Delsarte–Yudin bounds for 51 particles on the sphere S² with the flat-topped repulsion exp(−(r/1.2)⁸)

N = 51 classical particles lie on the unit sphere in ℝ³, and r is the chord between two. The energy E sums exp(−(r/1.2)⁸) over all 1275 pairs, and E₀ is its minimum. Particles may coincide.

Bounds are rounded outwards (lower ones down, upper ones up). Gaps and the slack on the trial come from the printed bounds.

Write exp(−(r/1.2)⁸) as f(t), with t = x·y = 1 − r²/2. The zonal polynomials of S² are P₁ = t, P₂ = (3t² − 1)/2, P₃ = (5t³ − 3t)/2, P₄ = (35t⁴ − 30t² + 3)/8, P₅ = (63t⁵ − 70t³ + 15t)/8, … By the addition theorem, each structure factor S_k = 1 + (2/51) Σ_pairs P_k(t) is a sum of squares. For h = Σ c_k P_k,
E = 1300.5 c₀ − 25.5 h(1) + Σ_pairs (f − h) + 25.5 Σ_(k≥1) c_k S_k,
so E₀ ≥ 1300.5 c₀ − 25.5 h(1) if h ≤ f and c₁, c₂, … ≥ 0. Numerically f = 0.326 + 0.634 P₁ + 0.337 P₂ − 0.126 P₃ − 0.250 P₄ − 0.0520 P₅ + 0.112 P₆ + … The negative P₃ term rules out h = f.

Linear programs find h, and interval arithmetic proves h ≤ f. The dual optimum (uncertified) gives a particle w partners at each contact point t, and its first negative S_k shows the least degree worth trying next.
degree | t (w) with w ≥ 0.01 | f(t) | lower bound | next S_k ≤ −0.002 (k ≤ 30) | seconds
1 | −0.02 (50) | 0.018 | 22 | S₂ = −24 | 0.06
2 | −1 (9.1), 0.036 (34), 1 (6.9) | <10⁻¹², 0.04, 1 | 209.97 | S₃ = −3.0 | 0.02
3 | −1 (8.5), 0 (34), 1 (7.5) | <10⁻¹², 0.024, 1 | 212.237 | – | 0.05

The best of 300 descents puts the particles on 6 sites, to within r = 0.02: 3 sites holding 9 and 3 sites holding 8. Pairs of sites lie at t = −1.000 (×3), −0.009 (×3), −7×10⁻⁵ (×6), 0.009 (×3). Its S_k start 0.042, 9.4×10⁻⁶, 0.089, 30, 0.037, 6.4. Its verified energy gives 212.237 ≤ E₀ ≤ 212.905. Random positions average 416.0, so the correlation energy (the amount that the upper bound saves) is 203.1. Relative to the correlation energy, the gap is 94% at degree 1, 1.4% at 2 and 0.33% at 3.

A short certificate is exactly
h = 0.18279 + 0.4441 P₁ + 0.3172 P₂ + 0.0559 P₃,
with h ≤ f proved on 19 subintervals. It has h(1) = 0.99999 against f(1) = 1, so E₀ ≥ 212.218. Its slack on the trial is 0.687. From unrounded values, the S_k supply 87.9% of that, including S₁ (69.3%) and S₃ (18.6%). The table shares out the rest, assigning the trial's pairs to the nearest local minimum of f − h.
t | P₁, P₂, P₃ | f | h | pairs | share of slack
−1 | −1, 1, −1 | <10⁻¹² | −0.00001 | 216 | 0.8%
−2×10⁻⁵ | −2×10⁻⁵, −0.5, 3×10⁻⁵ | 0.02420 | 0.02418 | 867 | 11.0%
1 | 1, 1, 1 | 1.00000 | 0.99999 | 192 | 0.3%

The same h gives E₀ ≥ 0.091395N² − 0.499995N for every N.
N | lower | trial's sites × occupancy | upper
49 | 194.939 | 1×9 + 5×8 | 195.340
50 | 203.487 | 2×9 + 4×8 | 204.111
51 | 212.218 | 3×9 + 3×8 | 212.905
52 | 221.132 | 4×9 + 2×8 | 221.754
53 | 230.228 | 5×9 + 1×8 | 230.629

Must particles come close? If all pairs have r ≥ r₀, h ≤ f is only needed there, and degree 30 gives E ≥ 212.310 for r₀ = 0.02, E ≥ 212.693 for r₀ = 0.05 and E ≥ 219.52 for r₀ = 0.1. The last exceeds the upper bound, so every ground state has a pair with r < 0.1.